Density-matrix conditions for a complete bipartite graph of 3 and 4 sites in the Hubbard model

The seven sites have one orbital each, and the 12 bonds are 3–4, 1–4, 1–5, 1–6, 1–7, 2–4, 2–5, 2–6, 2–7, 3–5, 3–6 and 3–7. The Hamiltonian is H = −t Σ hᵢⱼ + U Σ nᵢ↑nᵢ↓, where hᵢⱼ = Σσ (c†ᵢσ cⱼσ + h.c.) hops along a bond. Here t = 1 and U = 4, so energies are in units of t.

We bound E₀, the lowest energy of this finite lattice model with four electrons and any spin, by minimizing ⟨H⟩ under conditions that every two-electron density matrix obeys. The dual solutions are verified in interval arithmetic.

Bounds are rounded outwards (lower ones down, upper ones up). Gaps, gains and their percentages come from the printed numbers, and those marked ≤ are rounded up.

The one-electron levels are ±3.464 and 0 (five times), so four free electrons leave an open shell, with two in the five orbitals at 0. The best determinant found, which breaks spin symmetry with |n↑ − n↓| up to 0.64, gives E₀ ≤ −5.6806 and a Lanczos vector of spin 0 over 441 determinants gives E₀ ≤ −6.0058, a correlation energy of 0.3252.

Averaged over spin rotations and the 144 permutations of the sites that preserve H, the one- and two-electron density matrices have 44 distinct entries, which fix ⟨H⟩ and are tied by ⟨Σnᵢ⟩ = 4 and ⟨c†c(Σnᵢ − 4)⟩ = 0. Condition D asks for ⟨A†A⟩ ≥ 0 for every combination A of products cc, which gives blocks of 28 singlet and 21 triplet pairs. Alone, it lets all 6 electron pairs take the ground state of two electrons with the one-body terms divided by 3. That energy is at least −2.0759 for a singlet and −1.1548 for a triplet, so E₀ ≥ 6×(−2.0759) = −12.4554. This puts 3.76 electrons in one orbital.

Q does the same for c†c†, and G for c†c less a constant, with 49 charge and 49 spin operators. T1 and T2 ask for ⟨A†A + AA†⟩ ≥ 0 with A made of ccc or of c†cc, in which three-electron terms cancel; T2 has 343 spin-½ and 147 spin-3/2 operators. Symmetry splits the blocks further.

conditions | largest block | seconds | E₀ ≥ | gap/correlation energy
DQ | 10 | 0.07 | −6.640 | 195%
DG | 13 | 0.1 | −6.182 | 54%
DQG | 13 | 0.1 | −6.1819 | 54%
DQG + T1 | 22 | 0.2 | −6.1802 | 54%
DQG + T2 terms within a bond | 15 | 0.1 | −6.1819 | 54%
DQG + T2 terms on any two sites | 33 | 0.2 | −6.1819 | 54%
DQG + T1 + T2 | 69 | 0.6 | −6.1261 | 37%

The optima found violate the missing conditions by these lowest eigenvalues, for A with a unit vector of coefficients over distinct products of spin orbitals.

optimum | Q (singlet, triplet) | G (charge, spin) | T1 (spin ½, 3/2) | T2 (spin ½, 3/2)
D | −0.91, −0.91 | −0.22, −3.8 | −0.94, −0.94 | −3.8, −3.8
DQ | imposed | −0.046, −0.11 | −0.031, −0.023 | −0.12, −0.15
DG | −0.0014, ≥ 0 | imposed | −0.0059, ≥ 0 | −0.013, −0.019
DQG | imposed | imposed | −0.0046, ≥ 0 | −0.014, −0.019
DQG + T1 | imposed | imposed | imposed | −0.016, −0.020

A most violated T2 operator at the DQG optimum has 0%, 18% and 82% of its weight on one, two and three sites. Of the 0.0558 that T1 and T2 gain together, T1 alone brings 3% and T2 within bonds 0%. Taking one block out of DQG lowers its unrounded bound by 1.573 for D's singlets, 0.340 for G's spin block, 0.142 for G's charge block and 0.012 for D's triplets, and by under 0.001 for Q's singlets or Q's triplets. Some of the uncertified optimal moments compare with the symmetry-averaged trial state's as follows.

moment | DQ | DQG | all five | trial state
⟨n₁⟩ | 0.539 | 0.462 | 0.515 | 0.343
⟨n₄⟩ | 0.596 | 0.654 | 0.613 | 0.743
⟨n₁↑n₁↓⟩ | 0.003 | 0.010 | 0.013 | 0.013
⟨n₄↑n₄↓⟩ | 0.002 | 0.013 | 0.014 | 0.023
⟨h₁₄⟩ | 0.560 | 0.542 | 0.542 | 0.544
⟨S₁·S₄⟩ | −0.054 | −0.071 | −0.069 | −0.033
natural occupation 1 | 1.945 | 1.890 | 1.889 | 1.892
natural occupation 2 | 0.469 | 0.564 | 0.506 | 0.694
natural occupation 3 | 0.469 | 0.564 | 0.506 | 0.694
natural occupation 4 | 0.469 | 0.564 | 0.506 | 0.694

As the electron number N varies, the first three rungs give these lower bounds.

N | best determinant | trial spin | E₀ ≤ | DQ | DG | DQG | last gap/correlation energy
2 | −6.34658 | 0 | −6.53326 | −6.53327 | −6.53327 | −6.53327 | ≤0.01%
3 | −5.991 | 1/2 | −6.246 | −6.697 | −6.352 | −6.352 | 42%
4 | −5.6806 | 0 | −6.0058 | −6.640 | −6.182 | −6.1819 | 54%
5 | −5.202 | 1/2 | −5.588 | −6.397 | −5.979 | −5.974 | 100%
6 | −4.698 | 1 | −4.963 | −5.906 | −5.621 | −5.591 | 237%